A renormalized lower bound for a spin-½ chain with XXZ, YXY, XZ and ZX terms

Each site n ∈ ℤ has a spin ½, with Pauli matrices Xₙ, Yₙ, Zₙ, and

H = Σₙ [XₙXₙ₊₁Zₙ₊₂ + 0.5 YₙXₙ₊₁Yₙ₊₂ − 2 XₙZₙ₊₁ − 0.5 ZₙXₙ₊₁].

Bound the ground-state energy per site, e, by consistent marginals that a matrix-product tensor compresses.

Bounds are rounded outwards (lower ones down, upper ones up). Gaps come from the printed numbers.

Take the matrix-product state with A(↑) = [[−4, 4], [−4, −2]] and A(↓) = [[9, 2], [−2, 0]]. On the entries 11, 12, 22 of a symmetric M, its transfer map M → ΣAMAᵀ is [[97, 4, 20], [−2, −12, −8], [20, 16, 4]], with leading eigenvalue 100.89. Contracting with the left and right fixed points [[0.833, 0.027], [0.027, 0.167]] and [[0.833, −0.027], [−0.027, 0.167]] (shown rounded) gives ⟨XₙXₙ₊₁Zₙ₊₂⟩ = −0.40386, ⟨YₙXₙ₊₁Yₙ₊₂⟩ = −0.00734, ⟨XₙZₙ₊₁⟩ = 0.59217 and ⟨ZₙXₙ₊₁⟩ = 0.59217, so e ≤ −1.8879. Bond dimension χ = 48 gives e ≤ −1.91270. The best product state found has −1.61269, which puts the correlation energy at about 0.30001. Gaps to −1.91270, in brackets below, are fractions of that.

Minimizing the energy over density matrices of a window whose left and right marginals agree gives e ≥ −2.450 on 3 sites (179%), −1.972 on 4 (20%), −1.969 on 5 (19%), −1.9212 on 6 (2.8%) and −1.9177 on 7 (1.7%), the last in 2 s.

Beyond six sites, keep only ω = (1⊗W⊗1)ρ(1⊗W⊗1)ᵀ, of side 4χ², where W sends the inner spins to the product of their matrices: ↑↑ → [[0, −24], [24, −12]], ↑↓ → [[−44, −8], [−32, −8]], ↓↑ → [[−44, 32], [8, −8]], ↓↓ → [[77, 18], [−18, −4]], and so on. If R and L multiply in one more spin's matrix on the right and on the left, the next length's ω′ ⪰ 0 has tr_right ω′ = (1⊗R)ω(1⊗R)ᵀ and tr_left ω′ = (L⊗1)ω(L⊗1)ᵀ. The true state meets all these conditions whatever the tensor, so each entry below is a lower bound on e. A column ends when it stalls, closes the gap or grows costly.

sites | side of ρ | the tensor above | a χ = 3 tensor with energy −1.9109 | a χ = 4 tensor with energy −1.91206
8 | 256 | −1.9177 (1.7%), 0.2 s | −1.9159 (1.1%), 0.5 s | −1.9159 (1.1%), 2 s
12 | 4096 | −1.9163 (1.2%), 0.2 s | −1.91334 (0.21%), 1 s | −1.91298 (0.093%), 9 s
16 | 65536 | −1.9163 (1.2%), 0.3 s | −1.91328 (0.19%), 2 s | −1.91290 (0.067%), 18 s
24 | 2²⁴ | not run | −1.91327 (0.19%), 3 s | −1.91290 (0.067%), 37 s

Compression leaves a gap of 0.00020 at best in this table, 25 times smaller than the 0.00500 of seven full sites. A random χ = 2 tensor gives −1.9207 (2.7%) on 12 sites. Altogether −1.91290 ≤ e ≤ −1.91270. The lower bound comes from the table's entry for 24 sites and χ = 4, and the upper from the state with χ = 48, by separate certificates that are not printed.

uncertified mean | optimum on 24 sites, χ = 4 | a trial state of large χ
XₙXₙ₊₁Zₙ₊₂ | −0.4132 | −0.4129
YₙXₙ₊₁Yₙ₊₂ | −0.0773 | −0.0765
XₙZₙ₊₁ | 0.5840 | 0.5841
ZₙXₙ₊₁ | 0.5863 | 0.5866